A pentagon in the magnetic field B = 2

The vertices are (0, 0), (3, 0), (5, 1), (4, 2) and (0, 2). Bound the lowest eigenvalue λ₁ of the continuum (−i∇ − A)², with curl A = B and hard walls.

Bounds, including that on |A|, are rounded outwards (lower ones down, upper ones up). Percentages come from the printed bounds.

The flux is 2×8.5/2π = 2.71 quanta. Take A = B(−0.8y + 0.8, 0.2x − 0.4).

corner | A/B | squared
(0, 0) | (0.8, −0.4) | 0.8
(3, 0) | (0.8, 0.2) | 0.68
(5, 1) | (0, 0.6) | 0.36
(4, 2) | (−0.8, 0.4) | 0.8
(0, 2) | (−0.8, −0.4) | 0.8

So |A| ≤ 0.895B, and by the triangle inequality no √λₙ moves faster than 0.895 per unit of B. If the bound so carried for level n exceeds Ritz value n − 1, Lehmann–Goerisch restores tight lower bounds below n. Each step thus spends at least one level. At B = 0, where Lehmann–Goerisch starts the chain from Liu's bound on a higher level, 3.0730 ≤ λ₁ ≤ 3.0731. Each row carries one bound to the next field, checks it against the Ritz value below it, and encloses λ₁ there.

at the old B | new B | carried bound | Ritz | λ₁
λ₁₅ ≥ 29.13 | 0.32 | (√29.13 − 0.2864)² ≥ 26.12 | λ₁₄ ≤ 25.89 | 3.083 to 3.084
λ₁₃ ≥ 25.44 | 0.42 | (√25.44 − 0.0895)² ≥ 24.54 | λ₁₂ ≤ 24.28 | 3.091 to 3.092
λ₁₂ ≥ 24.11 | 0.5 | (√24.11 − 0.0716)² ≥ 23.41 | λ₁₁ ≤ 23.10 | 3.098 to 3.099
λ₁₁ ≥ 22.98 | 0.78 | (√22.98 − 0.2506)² ≥ 20.64 | λ₁₀ ≤ 20.51 | 3.135 to 3.136
λ₁₀ ≥ 20.38 | 0.92 | (√20.38 − 0.1253)² ≥ 19.26 | λ₉ ≤ 19.06 | 3.159 to 3.160
λ₉ ≥ 19.01 | 1.22 | (√19.01 − 0.2685)² ≥ 16.74 | λ₈ ≤ 16.68 | 3.225 to 3.226
λ₈ ≥ 16.58 | 1.58 | (√16.58 − 0.3222)² ≥ 14.05 | λ₇ ≤ 13.93 | 3.326 to 3.327
λ₇ ≥ 13.89 | 1.62 | (√13.89 − 0.0358)² ≥ 13.62 | λ₆ ≤ 13.45 | 3.339 to 3.340
λ₆ ≥ 13.41 | 1.88 | (√13.41 − 0.2327)² ≥ 11.75 | λ₅ ≤ 11.62 | 3.430 to 3.431
λ₅ ≥ 11.60 | 2 | (√11.60 − 0.1074)² ≥ 10.87 | λ₄ ≤ 9.816 | 3.47659 to 3.47665

After 10 steps with 586 quintic functions (2.4 s), 3.47659 ≤ λ₁ ≤ 3.47665, a width of 0.015% of the magnetic shift, which is about 3.47665 − 3.0730 = 0.40365. Also 4.900 ≤ λ₂ ≤ 4.901 and 7.047 ≤ λ₃ ≤ 7.048. The Landau bound λ₁ ≥ B reaches 58% of λ₁, and the diamagnetic bound, which is the field-free 3.0730, reaches 88%. Uncertified, the field-free state has the position covariance C ≈ [0.567, 0.015; 0.015, 0.129], so its shift B² det C/tr C ≈ 0.419 in the best linear gauge is 1.04 times the true one.